Gap of an XYZ ferromagnet at its factorizing field on the anisotropic honeycomb lattice

Spins ½ sit on the anisotropic honeycomb lattice (each site has 2 zigzag bonds and 1 vertical bond). H sums a term h over the bonds: P + Q on zigzag bonds and (1/2)P + (1/2)Q on vertical bonds, where P projects on 3|↑↑⟩ − 4|↓↓⟩ and Q on the singlet. Bound the least nonzero level Δ in the limit of large tori.

All bounds are rounded outwards (lower ones down, upper ones up). The percentage width comes from the printed bounds.

In Pauli matrices, h = 1/2 − (49/100)XX′ − (1/100)YY′ − (7/100)(Z + Z′) on zigzag bonds and h = 1/4 − (49/200)XX′ − (1/200)YY′ − (7/200)(Z + Z′) on vertical bonds. The two uniform products of |↑⟩ ± (√3/2)|↓⟩ have zero energy, and overlap by 1/7 per site. This H also governs the second moments of a random circuit of Haar gates on sites of dimension 7.

Upper bounds. Call one ground state's spin 0 and the orthogonal spin 1. Then h on zigzag bonds gives 01 the energy 49/50 and 11 the energy 1/25, with amplitude −1/50 for 01 ↔ 10 and −2√3/25 for 01 ↔ 11; h on vertical bonds gives 01 the energy 49/100 and 11 the energy 1/50, with amplitude −1/100 for 01 ↔ 10 and −√3/25 for 01 ↔ 11. Waves of a few flips become orthogonal to both ground states on large tori. One flip spread evenly over all sites costs 2 × 24/25 + 1 × 12/25 = 12/5. The normalized uniform waves of one flip, two on zigzag bonds and two on vertical bonds have the matrix [[12/5,−4√3/25,−√6/25], [−4√3/25,149/50,0], [−√6/25,0,197/50]], whose lowest level gives Δ ≤ 2.29. Bloch waves of all configurations within 1, 2 moves of one flip (5, 17 per cell, 0.04 s) give 2.29, 2.28, and 82.9% of the best one's weight is on single flips. Allowing up to 5 moves gains nothing in the first 3 digits.

Lower bounds come from H² ≥ γH. In H², products of disjoint bonds are ≥ 0, and adjacent ones obey {h,h′} ≥ −c(h + h′), with c set by the worse parity sector of three spins:
vertical then zigzag, on ↑↑↑, ↓↓↑, ↓↑↓, ↑↓↓: h + h′ = [[54,−24,0,−48], [−24,82,−50,0], [0,−50,75,−25], [−48,0,−25,89]]/100, {h,h′} = [[648,−1032,1200,−1032], [−1032,1600,−1425,1201], [1200,−1425,1250,−1425], [−1032,1201,−1425,1600]]/5000, c = 7√2/100 ≤ 0.099
zigzag then zigzag, on ↑↑↑, ↓↓↑, ↓↑↓, ↑↓↓: h + h′ = [[36,−24,0,−24], [−24,57,−25,0], [0,−25,50,−25], [−24,0,−25,57]]/50, {h,h′} = [[648,−1032,1200,−1032], [−1032,1600,−1425,1201], [1200,−1425,1250,−1425], [−1032,1201,−1425,1600]]/2500, c = 7/50
Also h² = h on zigzag bonds and h² = (1/2)h on vertical bonds. So the weakest bonds, the vertical ones, are left with γ = 1/2 − 4 × 0.099, and Δ ≥ 0.104.

Knabe's argument squares the star of bonds at each site, which counts each adjacent pair once and each h² twice. The star of 3 has gap ≥ 0.486. Then the weakest bonds, the zigzag ones, are left with γ = 0.486 + 0.486 − 1 ≈ −0.028, which proves nothing.
The hexagons of bonds have gap ≥ 0.922 (a root of 625x³ − 3125x² + 4902x − 2353). Square each instead, correct the count of h², and pay c for the adjacent pairs left over. Then the weakest bonds, the zigzag ones, are left with γ = 2 × 0.922 − 1, and Δ ≥ 0.844.

A semidefinite program instead splits H² − γH, sharing out its nearby products and each P and Q among clusters so that every cluster's operator is ≥ 0:
clusters added | shapes so far | unknown weights | Δ ≥ | seconds
three connected sites | 2 | 6 | 0.309 | 0.02
a site with its neighbours and all their mutual bonds | 3 | 12 | 0.466 | 0.03
loops of 6 sites | 4 | 22 | 1.32 | 0.07
all connected sets of 4 | 9 | 55 | 1.32 | 0.1
all connected sets of 5 | 19 | 183 | 1.33 | 0.3
Without the products of disjoint bonds, the last row would give 0.469.

So 1.33 ≤ Δ ≤ 2.28, a width of 42% of the upper bound.